Is HCdF linear or bent?

Let ρ be the departure of the H–Cd–F angle of HCdF from 180°, in radians, and model the bend as motion in a whole plane with radius ρ. In cm⁻¹,

H = −6.66∇² + V, V = 7601ρ² − 1562ρ⁴ + 270ρ⁶.

V was fitted to CCSD(T)/def2-TZVPP energies along a relaxed scan to ρ = 0.8 (rms error 0.5 cm⁻¹), and K = 6.66 comes from the mass-weighted length of that path's inner part; the rounded numbers define H. Its levels E(n, ℓ) have n radial nodes and angular momentum ℓ. Bound γ = 1 − 4[E(0,1) − E(0,0)]/[E(1,0) − E(0,0)], which is −1 for a harmonic linear molecule and +1 for a rigidly bent one. All claims are about this model, not about experiment.

Bounds, including derived ones, are rounded outwards (lower ones down, upper ones up). Slacks come from the printed numbers.

V is lowest at 180°, with harmonic quantum 2√(6.66·7601) = 450.0. Put t = ρ². The uncertainty relation in sector ℓ is ⟨−∇²⟩⟨t⟩ ≥ (ℓ + 1)², so a line under V(t) gives a bound. V exceeds its tangent at t = b by (−1562 + 540b + 270t)(t − b)², which is nonnegative only for b ≥ 2.89. For ℓ = 0, b = 2.8926 gives −0.03 + 2√(6.66·5341.8968), so E(0,0) ≥ 377. For ℓ = 1, b = 2.8926 gives −0.03 + 4√(6.66·5341.8968), so E(0,1) ≥ 754. For ℓ = 2, b = 2.893 gives −1.84 + 6√(6.66·5342.5217), so E(0,2) ≥ 1129.

From above, the radial function ρ^p exp(−kt) has ⟨tʲ⟩ = (p + 1)…(p + j)/(2k)ʲ and kinetic energy 2Kk(1 + ℓ²/p), or 2Kk at ℓ = 0. For ℓ = 0, p = 0 and k = 16.7 give kinetic energy 222.44400 and ⟨V⟩ = 227.57485 − 2.80039 + 0.04348, so E(0,0) ≤ 447.2620. For ℓ = 1, p = 1 and k = 16.6 give kinetic energy 442.2240 and ⟨V⟩ = 457.8916 − 8.5027 + 0.1771, so E(0,1) ≤ 891.790. For ℓ = 2, p = 2 and k = 16.5 give kinetic energy 659.3400 and ⟨V⟩ = 691.0000 − 17.2121 + 0.4508, so E(0,2) ≤ 1333.579.

Barta's bound, the least local energy Hψ/ψ of a nodeless radial function, can follow the shape of V. The function exp(−8.653t)(1 + 0.226t)^(−36) has local energy

(447.259 + 196.163t + 136.126t² − 149.674t³ + 42.2593t⁴ + 13.7905t⁵)/(1 + 0.226t)²,

which dips to 447.1776 at t = 0.028 and 456.2747 at t = 0.95. The table gives its minimum, checked by Sturm's theorem, and each bound's slack, which is its distance to the opposite bound in the last row of the final table, relative to the zero-point energy 447.3.

ℓ | Barta's function | bound | slack | slack of the tangent | slack from above
0 | exp(−8.653t)(1 + 0.226t)^(−36) | 447.177 | 0.018% | 16% | 0.00096%
1 | ρ exp(−6.647t)(1 + 0.174t)^(−58) | 891.743 | 0.0077% | 31% | 0.0028%
2 | ρ² exp(−8.77t)(1 + 0.233t)^(−34) | 1333.33 | 0.050% | 46% | 0.0057%

E(1,0) has a node, so Barta's bound does not reach it. Write V = −33.64 + 5353.5ρ² + (4 + 270ρ²)(ρ² − 2.9)², and replace the square of R = ρ² − 2.9 by RPR ≤ R², where P projects on N states of the oscillator in front (and likewise for ρR, with ρ times those states), as Bazley and Fox do. That lowers every level and leaves a finite matrix. With Ritz values from above, in N + 2 states:

N | E(0,0) | E(0,1) | E(0,2) | E(1,0) | γ | time
1 | [445.5, 447.3] | [887.0, 891.8] | [1324.4, 1333.6] | [1179, 1332] | [−1.44, −0.98] | 10 ms
2 | [447.233, 447.258] | [891.691, 891.778] | [1333.36, 1333.56] | [1322.9, 1330.9] | [−1.031, −1.011] | 10 ms
3 | [447.25731, 447.25773] | [891.7756, 891.7774] | [1333.5490, 1333.5535] | [1330.62, 1330.84] | [−1.01286, −1.01234] | 10 ms
4 | [447.25772, 447.25773] | [891.77729, 891.77734] | [1333.5533, 1333.5535] | [1330.8298, 1330.8354] | [−1.01238, −1.01236] | 20 ms
5 | [447.25772, 447.25773] | [891.77733, 891.77734] | [1333.5534, 1333.5535] | [1330.8351, 1330.8353] | [−1.01237, −1.01236] | 10 ms

So in this model HCdF is close to the linear limit. E(1,0) − E(0,2), which is zero for an oscillator, lies in [−2.7184, −2.7181].

Gaps and ratios use the printed bounds unless stated. Intermediate decimals and uncertified values are each rounded from full precision. The verdict uses the row N = 5.